Certified bond orders and spin densities of a C₇H₇ radical with one pentagon in the extended Hubbard model

The molecule is C₇H₇, with the SMILES [CH2]C1=CC=CC1=C. Its seven carbons, numbered in that order, have one π orbital each, and the seven bonds are 1–2–…–7 and 2–6. The Hamiltonian is H = −t Σ hᵢⱼ + U Σ nᵢ↑nᵢ↓ + V Σ (nᵢ − 1)(nⱼ − 1), where hᵢⱼ = Σσ (c†ᵢσ cⱼσ + h.c.) hops along a bond. Here t = 1, U = 3 and V = 1 on the bonds, so energies are in units of t.

Consider the lowest state of this finite lattice model with seven π electrons and total spin S = Sᶻ = 1/2, or the equal mixture if there are several. We bound its expectation values of 12 local operators X, such as h₁₂, Sᶻ₃, n₁↑n₁↓ and S₁·S₂. A bond's order is ⟨hᵢⱼ⟩/2.

Bounds are rounded outwards (lower ones down, upper ones up, after a tiny safety margin that can shift even round values). Ratios and percentages come from the printed numbers.

The Hückel levels are −2.214, −1 (twice), 0, 0.539, 1.675 and 2, so seven free electrons leave an open shell, with one in the orbital at 0. Atom by atom, the frontier orbital is (0.50, 0, −0.50, 0, 0.50, 0, −0.50) at 0. A Lanczos vector of spin 1/2 over 1225 determinants shows that the lowest doublet has ⟨H⟩ ≤ −5.4537, against −4.9089 for the best determinant found, a correlation energy of 0.5448. So that doublet's ⟨X⟩ lies between the least and greatest values over all moments that obey its ceiling on ⟨H⟩, make ⟨A†B⟩ a positive semidefinite matrix, and have ⟨A†Z⟩ = 0 for Z = Σnᵢ − 7 and the total Sᶻ − 1/2 and S⁺. They are also invariant under the symmetry (1↔7, 2↔6, 3↔5). A and B run over 1, cᵢσ, nᵢ, nᵢ↑nᵢ↓, cᵢ↑cᵢ↓ and the spins Sᵢ and the families below, together with adjoints, spin-rotated images and i ↔ j.

level | added | moments | ⟨H⟩ ≥ | room under the ceiling | room/correlation energy | seconds for all X
1 | nᵢ↓cᵢ↑ on the 7 atoms | 225 | −6.7457 | 1.2920 | 237% | 3.9
2 | c†c and cc on all 21 pairs (the D, Q and G conditions) | 1089 | −5.5665 | 0.1128 | 21% | 240
3 | Sᶻᵢcⱼ↑ + S⁻ᵢcⱼ↓ on the 7 bonds; nᵢcⱼ↑ on the 7 bonds; c†ⱼ↓cᵢ↑cᵢ↓ on the 7 bonds | 1872 | −5.5417 | 0.0880 | 16% | 380
4 | stationarity conditions, ⟨[H, A†B]⟩ = 0, true of any eigenstate, for A and B of the form cᵢ↑ or nᵢ↓cᵢ↑ | 1914 | −5.5387 | 0.0850 | 16% | 380

Each end of each interval on ⟨X⟩ has its own verified certificate.

X | free electrons | level 1 | level 2 | level 3 | level 4 | symmetry-averaged trial state
h₁₂ | 1.513 | [0.26, 1.99] | [1.07, 1.67] | [1.131, 1.647] | [1.235, 1.540] | 1.459
h₂₃ | 1.021 | [−0.10, 1.79] | [0.58, 1.23] | [0.623, 1.189] | [0.751, 1.061] | 0.891
h₂₆ | 0.722 | [−0.65, 1.81] | [0.25, 1.03] | [0.296, 0.971] | [0.449, 0.835] | 0.596
h₃₄ | 1.319 | [0.21, 1.42] | [0.96, 1.34] | [1.002, 1.324] | [1.074, 1.271] | 1.209
h₁₂ − h₂₆ | 0.791 | [−1.32, 2.27] | [0.17, 1.29] | [0.267, 1.241] | [0.447, 1.039] | 0.863
Sᶻ₁ | 0.125 | [−0.24, 0.36] | [0.02, 0.26] | [0.033, 0.246] | [0.073, 0.204] | 0.139
Sᶻ₃ | 0.125 | [−0.24, 0.35] | [0.05, 0.27] | [0.068, 0.261] | [0.098, 0.231] | 0.196
Sᶻ₄ | 0.000 | [−0.25, 0.49] | [−0.15, 0.09] | [−0.138, 0.056] | [−0.112, 0.031] | −0.078
n₁↑n₁↓ | 0.180 | [−0.01, 0.51] | [0.039, 0.203] | [0.047, 0.192] | [0.084, 0.146] | 0.117
n₂↑n₂↓ | 0.264 | [0.00, 0.56] | [0.096, 0.263] | [0.111, 0.258] | [0.161, 0.212] | 0.184
S₁·S₂ | −0.215 | [−0.69, 0.69] | [−0.48, −0.23] | [−0.459, −0.248] | [−0.414, −0.290] | −0.369
S₂·S₆ | −0.049 | [−0.68, 0.68] | [−0.23, 0.07] | [−0.191, 0.049] | [−0.175, 0.039] | −0.050

Level 2 proves that bond 1–2 has a higher order than 2–6 and that the interaction lowers ⟨S₁·S₂⟩. Level 4 proves that the interaction lowers ⟨n₁↑n₁↓⟩. No level proves that the spin density on atom 4 is negative, as in the trial state. Subtracting level 4's intervals of h₁₂ and h₂₆ would give [0.400, 1.091], 1.17 times as wide as bounding the difference itself. Stationarity narrows the intervals by 11% for S₂·S₆ up to 65% for n₂↑n₂↓.

A worse trial state raises the ceiling. At level 3 the interval for h₂₆ then grows like this:

ceiling raised by | room | interval | width/√room
0 | 0.0880 | [0.296, 0.971] | 2.3
0.09 | 0.1780 | [0.158, 1.115] | 2.3
0.3 | 0.3880 | [−0.067, 1.341] | 2.3
1 | 1.0880 | [−0.541, 1.751] | 2.2

From the first row to the third, the width goes as the room to the power 0.50, near the ½ expected if the least energy at fixed ⟨X⟩ is quadratic in ⟨X⟩.